Weighted clusters for the spin-1/2 ring-exchange model on the Union Jack lattice, J = (1, 0.8), K = 1

Spins 1/2 sit on the infinite Union Jack lattice (the dual of the tiling 4.8²). Its 2D cell has two sites (A, B), and A(1,0) is A shifted by (1,0) cells. Each cell's six bonds form two symmetry classes:
class 1, J₁ = 1: A–A(1,0), A–A(0,1) (making a connected net)
class 2, J₂ = 0.8: A–B, A–B(1,0), A–B(0,−1), A–B(1,−1) (making a connected net)
H = Σ J Sᵢ·Sⱼ + K Σ R counts each bond once, with K = 1 and ħ = 1. Each cell has a term R on the ring A–A(0,1)–A(1,1)–A(1,0). It is the cyclic permutation of the four spins plus its inverse. Bound the ground-state energy per site, e.

Bounds are rounded outwards (lower ones down, upper ones up). Unless stated otherwise, gaps and percentages come from the printed numbers.

Let c₁, c₂ be the means of ⟨S·S⟩ over each class and r that of ⟨R⟩ over the rings. Then e = c₁ + 1.6 c₂ + 0.5 r. One bond has S·S = −3/4, 1/4 at total spin 0, 1, with levels −0.75, 0.25 in class 1; −0.6, 0.2 in class 2. R lies between −2 and 2. Term by term, e ≥ −0.75 − 2 × 0.6 − (1/2) × 2 = −2.9500.

Any state bounds e from above. These repeat a unit along the given cell vectors, perhaps with commuting or disjoint gates on top, so that interval arithmetic can evaluate them on the infinite lattice.
optimized unit | repeated by | e ≤
four unentangled spins | (1,1) (1,−1) | −0.3169
one 16-site cluster | (2,2) (2,−2) | −0.6398
one 16-site cluster joined by two 4-site gates | (2,2) (2,−2) | −0.7158

For Anderson's cluster bound, spread one cell's total couplings, 2 for c₁, 3.2 for c₂ and 1 for r, over the matching terms in a cluster, to make an operator W. Averaged over its symmetry copies, ⟨W⟩ = 2e in the ground state, so e ≥ λ/2 for its lowest eigenvalue λ. The weights can be tuned, and other terms added with weights that cancel over equivalent places, since neither changes that average. These are six of 50 clusters tried with tuned weights, each the best trade-off of bound and simplicity in its size range, except V, picked as a weaker contrast:
I, a triangle with four of its eleven neighbours: A, B, A(0,1), A(−1,0), A(−1,1), A(1,0), A(1,1)
II, a class-2 bond with six of its eight neighbours and one further site: A, B, A(−1,1), B(1,−1), A(1,−1), A(−1,0), A(0,1), A(1,0), A(0,−1)
III, B with its four neighbours and six further sites: B, A(−1,1), A, A(−1,0), A(0,1), B(−1,0), B(0,1), A(−2,0), A(0,2), A(−2,1), A(−1,2)
IV, A with its eight neighbours and four further sites: A, B, B(1,0), B(0,−1), B(1,−1), A(1,0), A(−1,0), A(0,1), A(0,−1), A(1,1), A(1,−1), A(−1,1), A(−1,−1)
V, B with its four neighbours and eight further sites: B, A, A(−1,0), A(0,1), A(−1,1), B(1,0), B(−1,0), B(0,1), B(0,−1), B(1,1), B(1,−1), B(−1,1), B(−1,−1)
VI, a class-1 square with twelve of its 17 neighbours: A, A(1,0), A(1,1), A(0,1), B, B(2,0), B(1,1), B(1,−1), A(−1,0), A(0,−1), A(2,0), A(1,−1), A(−1,1), A(0,2), A(2,1), A(1,2)

The table has certified lower bounds on e, with the number of free weights in brackets. The gap is from a row's best bound to the best trial state's energy, relative to 0.8408, that state's depth below the infinite-temperature energy 0.125.
cluster | sites | bonds by class | equal weights | tuned weights | added pair terms | added four-site terms | gap | seconds
I | 7 | 7+4 | −1.3645 | −1.3140 (6) | −1.3096 (7) | −1.2814 (22) | 67% | 0.1
II | 9 | 8+8 | −1.4580 | −1.2128 (3) | −1.1838 (5) | −1.1143 (12) | 47% | 0.3
III | 11 | 10+12 | −1.2258 | −1.1079 (11) | −1.0835 (22) | not run | 44% | 0.7
IV | 13 | 12+16 | −1.1172 | −1.0218 (3) | −1.0181 (6) | −0.9540 (53) | 28% | 7
V | 13 | 4+16 | −1.5124 | −1.5072 (2) | −1.5045 (6) | −1.5017 (53) | 93% | 6
VI | 16 | 16+16 | −1.1458 | −1.0179 (4) | −0.9962 (8) | not run | 33% | 24
On IV, tuned weights close 24% of the gap from −1.1172, added pair terms 0.92% and added four-site terms 16%. The 11 sites of III beat the 13 of V by 0.4182.

Number the sites of IV from 1 to 13. Each row's terms share its weight evenly.
for | terms | equal weight | mean in a ground state of that W | tuned weight
c₁ | 1–6, 1–7, 1–8, 1–9 | 2/3 | −0.109 | 2.48
c₁ | 6–10, 6–11, 7–12, 7–13, 8–10, 8–12, 9–11, 9–13 | 4/3 | −0.237 | −0.48
c₂ | 1–2, 1–3, 1–4, 1–5 | 0.8 | −0.167 | 2.29
c₂ | 2–7, 2–8, 3–6, 3–8, 4–7, 4–9, 5–6, 5–9 | 1.6 | −0.168 | 0.74
c₂ | 2–12, 3–10, 4–13, 5–11 | 0.8 | −0.220 | 0.17
r | 1–8–10–6, 7–12–8–1, 9–1–6–11, 13–7–1–9 | 1 | −1.268 | 1
Equal weights let c₁ be −0.237 on 6–10 but −0.109 on the equivalent 1–6. Tuning gives these two terms the weights −0.060 and 0.62, and both means become −0.172 in a mixture of the tuned W's lowest states. For total Sᶻ = 1/2, 3/2, 5/2, 7/2, 9/2, W's lowest levels are −2.0438, −2.0438, −2.0438, −2.0032, −1.9486, and no other sector goes below the least of them. With these rounded weights, interval Cholesky factorization proves W ≥ −2.0439, so e ≥ −1.0220. The table's −1.0218 comes from a separate certificate, with the weights tuned to seven decimals.

That optimum still tells apart operators that the lattice makes equivalent. Added terms equalize the sets (a) and (b) in turn, each the best of up to four tried, using two of the three further free weights.
set | added terms | mean just before its turn | weight
(a) | S·S on 6–7, 8–9 | −0.110 | 0.3
(a) | S·S on 10–11, 10–12, 11–13, 12–13 | −0.190 | −0.3
(b) | S·S on 2–6, 2–9, 3–7, 3–9, 4–6, 4–8, 5–7, 5–8 | 0.025 | 0.09
(b) | S·S on 2–10, 2–13, 3–11, 3–12, 4–11, 4–12, 5–10, 5–13 | −0.001 | −0.09
The six earlier weights are now 2.49, −0.49, 2.07, 0.94, 0.19, 1. With this rounding, W ≥ −2.0364, so e ≥ −1.0182, a gain of 0.0038. With unrounded weights, the two steps bring 85% and 15% of the gain. The table's −1.0181 comes from a separate certificate, with all six free weights tuned to seven decimals.

The best lower bound is the table's entry for IV with added four-site terms, whose certificate isn't printed. So −0.9540 ≤ e ≤ −0.7158, which is 0.3989 to 0.6371 below the unentangled state's −0.3169. Diagonalizing 20 sites with periods (3,−1) (1,3) gives an uncertified −0.8393.
uncertified mean | optimum of cluster IV | best trial state | difference × coefficient in e
c₁ | −0.1669 | −0.1550 | 0.0119
c₂ | −0.1392 | −0.1118 | 0.0438
r | −1.1284 | −0.7641 | 0.1822
The last column adds up to 0.2379, which differs from cluster IV's gap of 0.2382 owing to rounding.

Retuning cluster IV, without added terms, at other values of K gives these bounds, beside its uncertified means:
K | e ≥ | c₁ | c₂ | r
0.25 | −0.5951 | −0.18 | −0.19 | −0.88
0.5 | −0.7288 | −0.18 | −0.17 | −1.13
0.75 | −0.8731 | −0.18 | −0.16 | −1.17
1.25 | −1.1750 | −0.17 | −0.14 | −1.25
1.5 | −1.3330 | −0.16 | −0.13 | −1.28
2 | −1.6585 | −0.16 | −0.11 | −1.32
Used as a trial state at another K, the original ground state has energy e + (0.5 r)(K − 1), which can't be below that row's bound. Since e ≤ −0.7158, K = 2 gives r ≥ (−1.6585 + 0.7158)/0.5 ≥ −1.886 and K = 0.25 gives r ≤ (−0.5951 + 0.7158)/(−0.375) ≤ −0.321.